Effective mass along ∇z from the ground state's density, in a hexagonal lattice with space group P6/mmm

In the infinite continuum, H = −∇² + (∇²√ρ)/√ρ has ground state √ρ, where

ρ = 1 − 0.06 C₁ + 0.2 C₂ + 0.15 C₃
C₁ = cos x + cos y + cos(x − y)
C₂ = cos z
C₃ = [cos x + cos y + cos(x − y)] cos z

The coordinates are the phases of the reciprocal basis vectors, in which ∇² = ∂x² + ∂x∂y + ∂y² + 1.5∂z². For small k along ∇z the lowest band is φ|k|². Bound φ = m/m*, which is also a mean-field condensate's superfluid fraction at this density.

Bounds are rounded outwards (lower ones down, upper ones up). Percentages come from the printed numbers.

For periodic u, the state √ρ exp(iκ(z + u)) has energy κ²J, where J = ⟨ρ|∇(z + u)|²⟩ is a mean over the cell. The best u is exact to order κ², so φ = min J/1.5. Subdivision and a term-by-term estimate prove 0.17 ≤ ρ ≤ 1.48, so φ ≥ 0.17. By Cauchy–Schwarz, any conserved current also gives a lower bound. A uniform one gives φ ≥ 1/⟨1/ρ⟩ ≥ 0.92, and straight streamlines (Leggett) the mean of each line's harmonic mean, φ ≥ 0.95. At fixed z, ρ averages to 1 + 0.2 cos z, so the best u(z) gives the harmonic mean of that, φ ≤ 0.980.

Any u has a residual r = ∇·ρ∇(z + u), and correcting it would lower J by exactly ⟨r (−∇·ρ∇)⁻¹ r⟩. Replacing ρ there by its extremes puts the minimum between J − R/0.17 and J − R/1.48, where R = ⟨r (−∇²)⁻¹ r⟩. These eight waves are needed, with −∇²f = tf:

wave | t | mean square
f₁ = sin z | 1.5 | 1/2
f₂ = [cos x + cos y + cos(x − y)] sin z | 2.5 | 3/4
f₃ = [cos(2x − y) + cos(x − 2y) + cos(x + y)] sin z | 4.5 | 3/4
f₄ = [cos 2x + cos 2y + cos(2x − 2y)] sin z | 5.5 | 3/4
f₅ = sin 2z | 6 | 1/2
f₆ = [cos x + cos y + cos(x − y)] sin 2z | 7 | 3/4
f₇ = [cos(2x − y) + cos(x − 2y) + cos(x + y)] sin 2z | 9 | 3/4
f₈ = [cos 2x + cos 2y + cos(2x − 2y)] sin 2z | 10 | 3/4

∇z·∇C₁ = 0, ∇z·∇C₂ = −1.5 f₁ and ∇z·∇C₃ = −1.5 f₂. So u = 0 has r = −0.3 f₁ − 0.225 f₂ and R = 0.3²×(1/2)/1.5 + 0.225²×(3/4)/2.5 ≈ 0.04519, giving 0.822 ≤ φ ≤ 0.980, which gains nothing from below. Next vary u in f₁ and f₂.

−∇·(C₁∇f₁) = (3/2) f₂
−∇·(C₂∇f₁) = (3/2) f₅
−∇·(C₃∇f₁) = (3/2) f₆
−∇·(C₁∇f₂) = (9/4) f₁ + 2 f₂ + 3 f₃ + (7/4) f₄
−∇·(C₂∇f₂) = 2 f₆
−∇·(C₃∇f₂) = (9/4) f₅ + (7/4) f₆ + (9/4) f₇ + (5/4) f₈

With coefficients c₁ and c₂, J = 1.5 + 0.3 c₁ + 0.3375 c₂ + 0.75 c₁² − 0.135 c₁c₂ + 1.785 c₂². Near its minimum, u = −0.21 f₁ − 0.1 f₂ has J ≈ 1.45134 and
r = 0.0015 f₁ − 0.0059 f₂ − 0.018 f₃ − 0.0105 f₄ + 0.09675 f₅ + 0.1135 f₆ + 0.03375 f₇ + 0.01875 f₈.
Then R ≈ 0.002362 (its largest parts being 58% from f₆, 33% from f₅ and 4.0% from f₇), so 0.9582 ≤ φ ≤ 0.9665. The best u has the symmetry of ∇z·∇ρ, and all such waves up to a cutoff give:

symmetrized waves in u | J/1.5 ≤ | φ ≥ | φ ≤ | width/(1 − φ) | time
2 with t ≤ 2.5 | 0.9676 | 0.9581 | 0.9665 | 24% | 0.8 ms
5 with t ≤ 6 | 0.9670 | 0.9596 | 0.9662 | 19% | 0.5 ms
11 with t ≤ 13 | 0.96550 | 0.96444 | 0.96538 | 2.7% | 0.6 ms
26 with t ≤ 22.5 | 0.96526 | 0.96510 | 0.96525 | 0.43% | 0.7 ms
58 with t ≤ 40.5 | 0.965219 | 0.965206 | 0.965217 | 0.032% | 1 ms
129 with t ≤ 73.5 | 0.96521494 | 0.96521400 | 0.96521483 | 0.0024% | 2 ms

So 1.03603878 ≤ m*/m ≤ 1.03603968. Second order in ρ − 1 gives 1 − 0.04519/1.5, which is provably too high, by about 13% of 1 − φ. Along ∇x, φ lies in [0.9927, 0.9928], so that direction is lighter.

Changing the modulation gives:

ρ | second order | certified φ
1 − 0.03 C₁ + 0.1 C₂ + 0.075 C₃ | 0.9925 | [0.9920, 0.9921]
1 + 0.03 C₁ − 0.1 C₂ − 0.075 C₃ | 0.9925 | [0.9926, 0.9927]
1 + 0.2 C₂ + 0.15 C₃ | 0.9699 | [0.9683, 0.9684]
1 − 0.06 C₁ + 0.15 C₃ | 0.9899 | [0.9890, 0.9891]
1 − 0.06 C₁ + 0.2 C₂ | 0.9800 | [0.9797, 0.9798]